Bosons with three-body repulsion on the stacked honeycomb lattice at fixed chemical potential: moment bootstrap

Each site of the infinite stacked honeycomb lattice (honeycomb layers directly above one another) holds any number of bosons, n = b†b. A site has 3 in-plane bonds and 2 interlayer bonds.
H = −Σ_in-plane (b_i†b_j + h.c.) − ¼ Σ_interlayer (b_i†b_j + h.c.) + 3 Σ n_i(n_i − 1) + Σ n_i(n_i − 1)(n_i − 2) − (7/2) Σ n_i.
Bound e, the lowest energy per site over all particle numbers.

Bounds and proved ranges are rounded outwards (lower ends down, upper ends up). Gaps come from the rounded bounds.

For a first lower bound, dropping (b_i − b_j)†(b_i − b_j) ≥ 0 from every bond leaves 3n(n − 1) + n(n − 1)(n − 2) − 7n on each site. For n = 0, 1, 2, … this convex function starts 0, −7, −8, 3, 32, so e ≥ −8.

Trial states give the upper bounds −5.364 from a mean-field product with ⟨n⟩ = 1.32 and |⟨b⟩| = 1.00; −5.421 from a product of clusters of 4 sites.

The bootstrap works with the moments of a large periodic lattice's ground state, which stays a ground state when averaged over the space group, complex conjugation and the global phase. Let 1 be a neighbour of site 0 across an in-plane bond and 2 be a neighbour across an interlayer bond, and average over the choices. Then
e = −(7/2)⟨n⟩ + 3⟨b†²b²⟩ + ⟨b†³b³⟩ − 3⟨b₀†b₁⟩ − ½⟨b₀†b₂⟩.
Minimizing this under constraints that the ground state obeys gives a lower bound. For any operators O, the matrix ⟨O†O′⟩ is positive (positivity), and ⟨[H, O]⟩ = 0 (stationarity). As no O can lower the energy, the matrix G(O, O′) = ½⟨O†[H, O′] + O′†[H, O]⟩ is positive too (stability). For example,
G(b, b) = (7/2)⟨n⟩ − 6⟨b†²b²⟩ − 3⟨b†³b³⟩ + 3⟨b₀†b₁⟩ + ½⟨b₀†b₂⟩
G(b†, b†) = −7/2 + (17/2)⟨n⟩ + 15⟨b†²b²⟩ + 3⟨b†³b³⟩ − 3⟨b₀†b₁⟩ − ½⟨b₀†b₂⟩
G(n, n) = 3⟨b₀†b₁⟩ + ½⟨b₀†b₂⟩
G(b², b²) = ⟨b†²b²⟩ − 18⟨b†³b³⟩ − 6⟨b†⁴b⁴⟩ + 6⟨b₀†²b₀b₁⟩ + ⟨b₀†²b₀b₂⟩
G(b†b², b†b²) = −(5/2)⟨b†²b²⟩ − (53/2)⟨b†³b³⟩ − 21⟨b†⁴b⁴⟩ − 3⟨b†⁵b⁵⟩ + 6⟨b₀†²b₀b₁⟩ + ⟨b₀†²b₀b₂⟩ + 3⟨b₀†³b₀²b₁⟩ + ½⟨b₀†³b₀²b₂⟩
G(b†², b†²) = −2 + 104⟨n⟩ + 179⟨b†²b²⟩ + 66⟨b†³b³⟩ + 6⟨b†⁴b⁴⟩ − 12⟨b₀†b₁⟩ − 2⟨b₀†b₂⟩ − 6⟨b₀†²b₀b₁⟩ − ⟨b₀†²b₀b₂⟩
G(b, b†b²) = −(5/2)⟨b†²b²⟩ − 12⟨b†³b³⟩ − 3⟨b†⁴b⁴⟩ + 3⟨b₀†²b₀b₁⟩ + ½⟨b₀†²b₀b₂⟩

The first rung is positivity for the operators 1, b₀², b₀³, and b, b† and n on site 0 and its 5 neighbours. Later rungs add stationarity and stability, which grow with the moments in use, and these groups of operators with their adjoints (not counting any that the first rung has):
hops (10 operators): b_i†b_j, n_j on bonds at site 0
far (28 operators): b within two steps
cubics (52 operators): b_i, n_i b_i, n_i b_j, b_i†b_j² on the hops' bonds
pairs (21 operators): b_i², b_i b_j there
quartics (31 operators): b_i†²b_i², b_i†²b_i b_j, n_i n_j there
integers: ⟨O†(n₀ − m)(n₀ − m − 1)O′⟩ is positive, for m = 0…3 and O of degree 2 or less
Each dual certificate is checked in interval arithmetic. Its residual is controlled by a priori bounds ⟨b†ᵏbᵏ⟩ ≤ 2.2, 2.6, 2.3, 2.4, … for k = 1, 2, …, which follow from G(bᵏ, bᵏ) ≥ 0.

Each row keeps the earlier constraints. Where there was a choice, the first column shows the gap that each candidate would leave, and the best was taken. Gaps to −5.421 are relative to the size of the best trial state's hopping energy, which is 3.57.
gap if added | added | moments | largest matrix | e ≥ | gap | seconds (other candidates excluded)
– | first rung | 13 | 7 | −8.334 | 82% | 0.03
– | stationarity and stability | 28 | 7 | −8.334 | 82% | 0.03
hops 29%, far 82%, cubics 17%, pairs 82%, quartics 74%, integers 72% | cubics | 102 | 32 | −6.039 | 17% | 0.07
hops 12%, far 16%, pairs 17%, quartics 14%, integers 17% | hops | 168 | 32 | −5.859 | 12% | 0.09
far 11%, pairs 12%, quartics 12%, integers 11% | integers | 181 | 32 | −5.810 | 11% | 0.2
far 10%, pairs 11%, quartics 10% | far | 234 | 46 | −5.780 | 10% | 0.3
pairs 10%, quartics 9.1% | quartics | 346 | 48 | −5.747 | 9.1% | 0.4
– | pairs | 390 | 48 | −5.740 | 8.9% | 0.6
The last rung has 19 stationarity equations. Its gap is 12% without hops, 11% without cubics, 10% without far, 10% without quartics, 10% without stability, 9.9% without integers, 9.1% without pairs and still 8.9% without stationarity.

Some optimal moments of the first and last rungs follow. They are uncertified, and quantities at an optimum use their unrounded values. Extremizing a moment on the last rung, with the energy held below the best trial state's, proves a range for it. A dash marks a first-rung moment that isn't in e.
moment | first rung | last rung | proved range
⟨n⟩ | 1.67 | 1.36 | 1.07 to 1.60
⟨b†²b²⟩ | 1.11 | 0.89 | 0.44 to 1.32
⟨b₀†b₁⟩ | 1.67 | 1.09 | 0.83 to 1.26
⟨b₀†b₂⟩ | 1.67 | 1.01 | 0.20 to 1.24
⟨n₀n₁⟩ | – | 1.76 | 1.05 to 2.45
⟨b†³b³⟩ | 0.00 | 0.15 | 0.01 to 0.48
The density is strictly between 1 and 2, which excludes a Mott insulator of integer filling. In all, −5.740 ≤ e ≤ −5.421. Fitted to the last rung's moments, the operator A ≈ b₀ + 0.42n₀b₀ − 0.47 Σ_in-plane b_j − 0.13 Σ_interlayer b_j + 0.16n₀ Σ_in-plane b_j + 0.066n₀ Σ_interlayer b_j − 0.12 Σ_in-plane n_j b_j − 0.084 Σ_interlayer n_j b_j has ⟨A†A⟩ = 0.023 before rounding, against 1.4 for its first term alone, so its square is a nearly tight constraint.

With stationarity, stability, cubics, hops and integers added, at other chemical potentials:
coefficient of Σ n | e ≥ | trial state's e | ⟨n⟩
−1/2 | −2.30 | −2.03 | 0.65 to 1.20
−2 | −3.90 | −3.57 | 0.86 to 1.43
−5 | −8.01 | −7.55 | 1.21 to 1.81
−13/2 | −10.46 | −9.93 | 1.37 to 1.97